Free energy of a mixed-spin Heisenberg cluster of six sites

Quantum spins a, b, c, d, f of size 1 and e of size 5/2 have H = ΣJ S·S′ = 2 (a·b + a·c + b·d + b·f + c·d + c·f + d·f) + a·e. With ħ and Boltzmann's constant 1, bound F = −T ln Z at T = 3.

Bounds are rounded outwards (lower ones down, upper ones up), and the gaps between them come from the printed numbers.

There are 3⁵ × 6 = 1458 states. With X = S(S + 1) = 2 and 35/4, the means mₙ of Hⁿ over them are m₁ = 0, m₂ = ΣJ²XX′/3 = (7×4×2² + 2×(35/4))/3 = 259/6 and, with two triangles, bdf and cdf, m₃ = (2/3)ΣΠ(JX) − ΣJ³XX′/6 = (2/3)(2×64) − (483/2)/6 = 541/12. Exact integer traces give the next ones as 42563/8, 5912825/432, 91216769/96, 234610187/64.

Adding angular momenta, 2 b·(a + d + f) ≥ −8, 2 a·c ≥ −4, a·e ≥ −7/2 and 2 (c·d + c·f + d·f) ≥ −6, so H ≥ −43/2. Parallel spins give the ceiling 33/2.

Z/1458 is the mean over the spectrum of φ(x) = exp(−(1/3)x), whose derivatives alternate in sign. A Gauss, Radau or Lobatto rule replaces the spectrum by a few weighted nodes with the same first K moments. It fixes none, one or both of those two ends as nodes, and the others are the roots of an orthogonal polynomial. By Hermite's remainder it overestimates Z if it has a node at −43/2, and otherwise underestimates it.
K = 2: Radau gives (518/6065) φ(−43/2) + 0.9146 φ(259/129) ≈ 110.65 + 0.47, so F ≥ −35.987.
   Radau gives 0.8631 φ(−259/99) + (518/3785) φ(33/2) ≈ 2.064 + 0.001, so F ≤ −24.029.
K = 3: Lobatto gives 0.03737967 φ(−43/2) + 0.86977 φ(−0.83739) + 0.09285 φ(33/2) ≈ 48.42607 + 1.14982 + 0.00038, so F ≥ −33.565.
   Gauss, from the roots of 1554x² − 1623x − 67081, gives 0.539616 φ(−6.06865) + 0.4604 φ(7.113) ≈ 4.0795 + 0.0430, so F ≤ −26.103.
K = 4: Radau, from the roots of 686150x² − 3355901x − 24319779, gives 0.01452 φ(−43/2) + 0.6557 φ(−3.991) + 0.3298 φ(8.882) ≈ 18.81 + 2.48 + 0.02, so F ≥ −31.032.
   Radau, from the roots of 1286x² + 6569x − 34813, gives 0.335549 φ(−8.35007) + 0.6156 φ(3.242) + 0.04886 φ(33/2) ≈ 5.4269 + 0.2089 + 0.0002, so F ≤ −27.041.
K = 5: Lobatto, from the roots of x² + 1.688x − 29.93, gives 0.006671 φ(−43/2) + 0.4498 φ(−6.380) + 0.5043 φ(4.692) + 0.03920 φ(33/2) ≈ 8.64 + 3.77 + 0.11 + 0.0002, so F ≥ −29.437.
   Gauss, from the roots of x³ − 1.81364x² − 121.358x + 33.2055, gives 0.198491 φ(−10.2917) + 0.6437 φ(0.2727) + 0.1578 φ(11.83) ≈ 6.132 + 0.588 + 0.003, so F ≤ −27.571.
K = 6: Radau, from the roots of x³ − 6.2895822x² − 99.466319x + 191.84998, gives 0.003287286 φ(−43/2) + 0.2949927 φ(−8.357840) + 0.585825 φ(1.78455) + 0.1159 φ(12.86) ≈ 4.25874 + 4.78335 + 0.32317 + 0.00159, so F ≥ −28.566.
   Radau, from the roots of x³ + 6.795x² − 77.38x − 199.8, gives 0.11601 φ(−11.890) + 0.5593 φ(−2.279) + 0.2962 φ(7.374) + 0.02848 φ(33/2) ≈ 6.106 + 1.196 + 0.025 + 0.0001, so F ≤ −27.829.

Twenty traces took 0.9 s. Gaps are relative to −T ln 1458 − F, which is 6.13 at the last row's midpoint, and some odd K are skipped.
K | F ≥ | F ≤ | gap
6 | −28.566 | −27.829 | 12%
7 | −28.169 | −27.928 | 3.9%
8 | −28.043 | −27.968 | 1.2%
9 | −27.999 | −27.979 | 0.33%
10 | −27.9881 | −27.9833 | 0.078%
12 | −27.98460 | −27.98438 | 0.0036%
14 | −27.9844417 | −27.9844346 | 0.00012%
15 | −27.9844368 | −27.9844357 | 1.8×10⁻⁵%
For the lower bound at K = 6, the bond-by-bond floor −63/2 gives −30.320, and the floor −16.69 from a certified diagonalization gives −28.176.

The susceptibility has χT = tr M²e^(−H/T)/Z, with M = ΣSᶻ. The same rules bound that trace, on the spectrum weighted by M², and it is divided by the opposite bound on Z. The mean of M² over all states is ΣX/3 = 25/4, that of M²H is (2/9)ΣJXX′ = 49/3, and higher powers of H give 72959/216, 1084585/432, 43588085/864, 919011229/1728. With K = 12:
T | F ≥ | F ≤ | χT ≥ | χT ≤
12 | −89.160 | −89.159 | 5.109 | 5.110
6 | −47.066 | −47.065 | 4.332 | 4.333
3 | −27.985 | −27.984 | 3.443 | 3.444
3/2 | −20.71 | −20.64 | 2.54 | 2.82
3/4 | −19.62 | −18.03 | 0.22 | 26.65